The best order of 7 unequal inverse-square repellers in a linear harmonic trap

7 classical particles move on the x axis: 3 of kind A (charge q = 1, trap energy 0.5x²), 2 of kind B (charge q = 2, trap energy x²), 1 of kind C (charge q = 3, trap energy 1.5x²) and 1 of kind D (charge q = 9, trap energy 4.5x²). A pair at distance r adds qq′/r². Find the order in the ground state, and enclose its energy E₀.

Bounds, including the cost of other orders, are rounded outwards (lower ones down, upper ones up), and the closest rival's energy down and its slack up. Percentages come from the printed bounds.

Clusters first. Write each trap energy as kx²/2. The k total 19, so Lagrange's identity bounds the trap energy below by Σ_pairs kk′r²/38, and each pair can be minimized alone.
pair | number | energy | best r | minimum
AA | 3 | (1/38)r² + 1/r² | 2.483 | 0.3244
AB | 6 | (1/19)r² + 2/r² | 2.483 | 0.6489
AC | 3 | (3/38)r² + 3/r² | 2.483 | 0.9733
AD | 3 | (9/38)r² + 9/r² | 2.483 | 2.9200
BB | 1 | (2/19)r² + 4/r² | 2.483 | 1.2978
BC | 2 | (3/19)r² + 6/r² | 2.483 | 1.9467
BD | 2 | (9/19)r² + 18/r² | 2.483 | 5.8400
CD | 1 | (27/38)r² + 27/r² | 2.483 | 8.7600
So E₀ ≥ 42.17. The sum of a triple's three such pair energies has the minimum (certified as below) AAA 1.192 (×1), ABA 1.892 (×6), ACA 2.565 (×3), ADA 6.501 (×3), ABB 3.081 (×3), ACB 4.110 (×6), ADB 10.058 (×6), ADC 13.596 (×3), BCB 6.190 (×1), BDB 14.231 (×1), BDC 18.367 (×2). Each pair lies in 5 triples, and dividing the total by 5 gives E₀ ≥ 46.38. The 35 clusters of 4, divided by 10, give 51.79. The 21 clusters of 5, divided by 10, give 56.05.

In a fixed order each pair energy is convex in x′ − x, so it lies above its tangent at trial positions, a constant force 2qq′/r³. The particles then decouple. With G the net force on one from the others, minimizing kx²/2 − Gx gives E ≥ E_trial − Σ (kx − G)²/(2k) for that whole order. Take AACDBBA at −3.77, −2.857, −1.767, −0.022, 1.551, 2.641, 3.744. For each later particle, a row gives the distance, the pair energy and the force on that particle.
A₁ | 0.913, 1.19966, 2.62795 | 2.003, 0.74776, 0.74664 | 3.748, 0.64068, 0.34188 | 5.321, 0.07064, 0.02655 | 6.411, 0.04866, 0.01518 | 7.514, 0.01771, 0.00471
A₂ | 1.09, 2.52504, 4.6331 | 2.835, 1.11979, 0.78997 | 4.408, 0.10293, 0.0467 | 5.498, 0.06616, 0.02407 | 6.601, 0.02295, 0.00695
C₃ | 1.745, 8.86692, 10.16266 | 3.318, 0.545, 0.32851 | 4.408, 0.30879, 0.14011 | 5.511, 0.09878, 0.03585
D₄ | 1.573, 7.2747, 9.24946 | 2.663, 2.53823, 1.90629 | 3.766, 0.63457, 0.337
B₅ | 1.09, 3.36672, 6.17747 | 2.193, 0.41587, 0.37927
B₆ | 1.103, 1.64391, 2.9808
particle | G | kx | slack
A₁ | −3.76291 | −3.77 | 2.51×10⁻⁵
A₂ | −2.87284 | −2.857 | 0.000125
C₃ | −5.28739 | −5.301 | 3.09×10⁻⁵
D₄ | −0.19824 | −0.198 | 3.20×10⁻⁹
B₅ | 3.09448 | 3.102 | 1.41×10⁻⁵
B₆ | 5.28232 | 5.282 | 2.56×10⁻⁸
A₇ | 3.74458 | 3.744 | 1.68×10⁻⁷
The rows' pair energies sum to 2.72511 + 3.83687 + 9.81949 + 10.4475 + 3.78259 + 1.64391, and the trap adds 32.26254. The minimum for AACDBBA is therefore in [64.51781, 64.51802].

trial for AACDBBA | lower | upper | gap/E₀
equal spacing 1.3 from −4, matched to the equilibrium | −24 | 70 | 146%
equilibrium rounded to 0.1 | 61.8 | 64.7 | 4.5%
equilibrium rounded to 0.01 | 64.5131 | 64.5185 | 0.0084%
equilibrium rounded to 0.001 | 64.51781 | 64.51802 | 0.00033%
Measured from the final upper bound, the cluster bounds leave 35%, 28%, 20% and 13%.

The closest rival, AABDCBA, taken at −3.791, −2.886, −1.92, −0.299, 1.407, 2.625, 3.733, has the unbalanced forces −0.0033, 0.0006, 0.003, 0.0149, −0.0188, 0.0147, −0.0072, so it can't go below its energy less its slack, 64.52636 − 0.00016 = 64.5262. Certifying all 210 orders (up to reflection) at their equilibria, in interval arithmetic, took 0.4 s. The table has the lowest 14 and the highest two.
rank | order | spacings | E, at least
1 | AACDBBA | 0.91, 1.09, 1.74, 1.57, 1.09, 1.10 | 64.518006
2 | AABDCBA | 0.91, 0.97, 1.62, 1.71, 1.22, 1.11 | 64.52635
3 | ABADCBA | 1.11, 0.93, 1.39, 1.70, 1.22, 1.11 | 64.775
4 | AABDBCA | 0.90, 0.97, 1.62, 1.54, 1.18, 1.25 | 64.958
5 | ABBDACA | 1.10, 1.09, 1.57, 1.36, 1.01, 1.26 | 65.088
6 | ABADBCA | 1.10, 0.93, 1.39, 1.54, 1.17, 1.25 | 65.210
7 | AABCDBA | 0.89, 0.93, 1.14, 1.67, 1.72, 1.14 | 65.263
8 | AABDCAB | 0.90, 0.97, 1.62, 1.70, 1.01, 0.97 | 65.301
9 | AACDBAB | 0.91, 1.09, 1.74, 1.56, 0.89, 0.96 | 65.343
10 | AABBDCA | 0.89, 0.93, 1.02, 1.52, 1.82, 1.29 | 65.377
11 | AACBDBA | 0.90, 1.06, 1.12, 1.51, 1.72, 1.14 | 65.447
12 | AACDABB | 0.91, 1.09, 1.74, 1.34, 0.88, 1.16 | 65.468
13 | AAACDBB | 0.88, 0.77, 0.99, 1.69, 1.64, 1.20 | 65.498
14 | ABADCAB | 1.10, 0.93, 1.39, 1.69, 1.01, 0.97 | 65.55
209 | CBBAAAD | 1.16, 0.92, 0.72, 0.59, 0.61, 1.20 | 78.13
210 | CBAAABD | 1.14, 0.75, 0.59, 0.59, 0.73, 1.42 | 78.44
The first equilibrium's energy is at most 64.518007. So 64.518006 ≤ E₀ ≤ 64.518007, and the ground state is AACDBBA. Any inequivalent order costs at least 0.0083 more, about 0.013% of E₀.